Bounds from concavity in the t–Jz model on the two-leg ladder at n = 1/3

Spin-½ electrons move on an infinite one-dimensional lattice with sites A and B in each cell, and the operators c are projected so that no site is doubly occupied. Each cell's bonds, with the far end's cell offset in brackets, are of two types:
  α (legs): A–A(1), B–B(1), with t = 1, Jz = 0.4
  β (rungs): A–B, with t = 1.5, Jz = 0.9
Each site has three bonds.

  H = Σ_bonds [−t T_ij + Jz(Sᶻ_i Sᶻ_j − (1/4) n_i n_j)],

with T_ij = Σ_σ (c†_iσ c_jσ + h.c.), n_i = n_i↑ + n_i↓ and S_i the spin at i. There are n = 1/3 electrons per site, or 2/3 per cell, with any magnetization, and e is the ground-state energy per site. Let x = 1.5 be the hopping on the β bonds. What do energy bounds at other values of x prove about w = ⟨∂H/∂x⟩ per site, in any ground state at x = 1.5?

Bounds on e and w are rounded outwards (lower ones down, upper ones up). Gaps come from the printed numbers.

Here w = −0.5⟨T_ij on β bonds⟩, averaged over equivalent terms. The ground state at x = 1.5 is a trial state at any other x, so e(x) ≤ e(1.5) + (x − 1.5)w. A lower bound at a larger x therefore limits w from below, and one at a smaller x from above.

Lower bounds come from Anderson's argument. In a symmetry-averaged state equivalent terms have equal means, so one cell of H − μ Σ n_i has the same mean as any cluster operator h with the same total coefficient for each type of term. That mean is at least the lowest level of h over all particle numbers. All sites are equivalent. The coefficients are optimized on the sites A0 B0 A1 B1 A2, and then on A0 B0 A1 B1 A2 B2 A3 B3 A4 B4, there with T_ij and S_i·S_j allowed on further pairs, in 14 s a point. Sites are named by position, so B1 is site B of cell 1. Upper bounds are from matrix-product states of bond dimension up to 56. The gap between the two is given relative to the energy that the upper bound gains over uncorrelated sites, filled at random.

At x = 1.5, with sites numbered from 1 as listed, the coefficients on five sites, at μ = −2.04, round to
  h = −0.91 T_13 − 0.4 T_24 − 0.69 T_35 − 0.54 T_12 − 0.96 T_34 + 0.28 Sᶻ_1 Sᶻ_3 + 0.21 Sᶻ_2 Sᶻ_4 + 0.31 Sᶻ_3 Sᶻ_5 + 0.43 Sᶻ_1 Sᶻ_2 + 0.47 Sᶻ_3 Sᶻ_4 − 0.12 n_1 n_3 + 0.17 n_2 n_4 − 0.25 n_3 n_5 − 0.05 n_1 n_2 − 0.175 n_3 n_4 + 0.82 n_1 + 0.53 n_2 + 1.57 n_3 + 0.73 n_4 + 0.43 n_5.
With 0, 1, 2, … electrons the lowest levels are about 0.00, −0.618, −0.617, −0.09, 1.13, 3.23. The proved minimum gives e ≥ [−0.6183 − 2.04 × 2/3]/2 ≥ −0.9892. A separate certificate, not shown, has less rounded coefficients, and its own minimum over all particle numbers gives −0.9886.

At x = 3, the coefficients on five sites, at μ = −2.96, round to
  h = −0.79 T_13 − 0.66 T_24 − 0.55 T_35 − 1.38 T_12 − 1.62 T_34 + 0.21 Sᶻ_1 Sᶻ_3 + 0.26 Sᶻ_2 Sᶻ_4 + 0.33 Sᶻ_3 Sᶻ_5 + 0.52 Sᶻ_1 Sᶻ_2 + 0.38 Sᶻ_3 Sᶻ_4 + 0.16 n_1 n_3 − 0.05 n_2 n_4 − 0.31 n_3 n_5 − 0.39 n_1 n_2 + 0.165 n_3 n_4 + 1.27 n_1 + 1.28 n_2 + 1.7 n_3 + 1.3 n_4 + 0.37 n_5.
The levels are about 0.00, −0.901, −0.901, −0.43, 1.73, 5.07. The proved minimum gives e ≥ [−0.9009 − 2.96 × 2/3]/2 ≥ −1.4372. Keeping more decimals of the minimum gives −1.4371.

The table's other lower bounds, including all those on 10 sites, come from separate certificates that are not shown. Unless stated otherwise, what follows uses the better lower bound in each row.
x | lower bound, 5 sites | lower bound, 10 sites | upper bound | uncorrelated sites | gap
0 | −0.6930 | −0.6040 | – | – | –
0.375 | −0.7236 | −0.6383 | – | – | –
0.75 | −0.7957 | −0.7147 | −0.6896 | −0.0236 | 3.8%
1.125 | −0.8872 | −0.8084 | – | – | –
1.5 | −0.9886 | −0.9117 | −0.8884 | −0.0236 | 2.7%
2.25 | −1.2072 | −1.1339 | – | – | –
3 | −1.4371 | −1.3672 | −1.3467 | −0.0236 | 1.5%
4.5 | −1.9130 | −1.8486 | – | – | –
6 | −2.3992 | −2.3386 | – | – | –

The chords from x = 1.5 are:
  to 0: w ≤ (−0.8884 + 0.6040)/1.5 ≤ −0.189
  to 0.375: w ≤ (−0.8884 + 0.6383)/1.125 ≤ −0.222
  to 0.75: w ≤ (−0.8884 + 0.7147)/0.75 ≤ −0.231
  to 1.125: w ≤ (−0.8884 + 0.8084)/0.375 ≤ −0.213
  to 2.25: w ≥ (−1.1339 + 0.8884)/0.75 ≥ −0.328
  to 3: w ≥ (−1.3672 + 0.8884)/1.5 ≥ −0.320
  to 4.5: w ≥ (−1.8486 + 0.8884)/3 ≥ −0.321
  to 6: w ≥ (−2.3386 + 0.8884)/4.5 ≥ −0.323
So −0.320 ≤ w ≤ −0.231, from x = 3 and 0.75. The trial state has −0.287 (uncertified). With five sites the range is −0.336 to −0.146. The short chord to 2.25 is not the best, and over so small a step the gap 0.0233 amounts to 0.031 in w.

At x = 0.75 the best chords go to 1.5 and 0.375: w ≥ (−0.9117 + 0.6896)/0.75 ≥ −0.297 and w ≤ (−0.6896 + 0.6383)/0.375 ≤ −0.136, against −0.235 in the trial state.
At x = 3 the best chords go to 6 and 1.5: w ≥ (−2.3386 + 1.3467)/3 ≥ −0.331 and w ≤ (−1.3467 + 0.9117)/1.5 ≤ −0.290, against −0.317 in the trial state.
These two ranges overlap, so they do not prove that w changes at all. Concavity also fills in the table: e(1.875) is at least the average of −0.9117 and −1.1339, so at least −1.0228, and at most −0.8884 + 0.375 × (−0.231) ≤ −0.9750.